Casimir inequalities for the spin-(½, 2, 2) Heisenberg diamond chain

Each cell n ∈ ℤ has spins aₙ, bₙ and cₙ of lengths ½, 2 and 2 (ħ = 1), and

H = Σₙ [4 (aₙ·bₙ + aₙ·cₙ + bₙ·aₙ₊₁ + cₙ·aₙ₊₁) − bₙ·cₙ].

Bound the ground-state energy per cell, e, in exact rationals by adding angular momenta.

Bounds are rounded outwards (lower ones down, upper ones up), but a fraction's decimal after ≈ is rounded to the nearest. The gap and percentages come from the printed bounds, and the one after “at most” is rounded up.

Averaged over n, let x = ⟨aₙ·bₙ + aₙ·cₙ + bₙ·aₙ₊₁ + cₙ·aₙ₊₁⟩/4 and y = ⟨bₙ·cₙ⟩, so that e = 16x − y. A block here is two groups of spins, with one coupling inside each and one between them. The pairs in a group of total length A add up to [A(A + 1) − Σs(s + 1)]/2, and groups of lengths A ≥ B have a scalar product in [−B(A + 1), AB]. A block's lowest level, averaged over its images under the lattice's symmetries, is a linear inequality on the means, and a linear program combines these.

Single bonds give x ≥ −3/2 and y ≤ 4, so e ≥ −24 − 4 = −28.

Blocks of three spins:
- a₁·(b₁ + c₁) ≥ −½×(4 + 1), so x ≥ −5/4 (the last optimum had −3/2).
Then e = 16x − y ≥ −20 − 4 = −24. An optimal point is x = −5/4, y = 4.

Blocks of four spins:
- a₂·(b₁ + c₁ + b₂) ≥ −½×(6 + 1), so x ≥ −7/6 (was −5/4).
Then e = 16x − y ≥ −56/3 − 4 = −68/3 ≈ −22.6667. An optimal point is x = −7/6, y = 4.

Blocks of five spins:
- a₂·(b₁ + c₁ + b₂ + c₂) ≥ −½×(8 + 1), so x ≥ −9/8 (was −7/6).
Then e = 16x − y ≥ −18 − 4 = −22. An optimal point is x = −9/8, y = 4. Such blocks of six gain nothing in x and y alone.

All two-group blocks of up to six among seven consecutive spins (ordered a₁, b₁, c₁, a₂, …), with 9 unknowns, stay at −22.

From above, take products of blocks in which two groups at full length are coupled to their least total spin. The projection theorem gives the moments, and a bond between blocks has their product. Periods of 1, 2 and 3 cells were searched.
- Single spins, repeated every cell: point a₁ up and b₁, c₁ down. Then x = −1 and y = 4, so e ≤ −20.
- Pairs: nothing lower was found.
- Up to five spins, repeated every two cells: couple b₁ + c₁ + b₂ + c₂ (spin 8) with a₂ to total spin 15/2, pointing down, so that, for example, ⟨b₁·a₂⟩ = −9/8, ⟨bᶻ₁⟩ = −135/68 and ⟨aᶻ₂⟩ = 15/34; point a₁ up. Then x = (−4×135/136 − 4×9/8)/8 = −18/17 and y = 4, so e ≤ −356/17 ≈ −20.9412.

Numerically, weighted clusters of 7 spins certify e ≥ −21.998 (0.4 s for the best cluster tried), and a matrix-product state of bond dimension 16 certifies e ≤ −21.943 (2 s). The gap between the rational bounds −22 and −356/17 is 1.06, about 4.8% of |e| ≈ 21.943. By the numerical bounds, the rational lower bound's own error is at most 6% of that gap.

The matrix-product state has x = −1.1215 and y = 4.0000 (uncertified). Its excess over −22, which includes its own error, is the sum of each inequality's slack times its multiplier:

inequality | slack | multiplier | product
x ≥ −9/8 | 0.0035 | 16 | 0.0560
y ≤ 4 | 0.0000 | 1 | 0.0000

These products, from the rounded means, add up to 0.0560.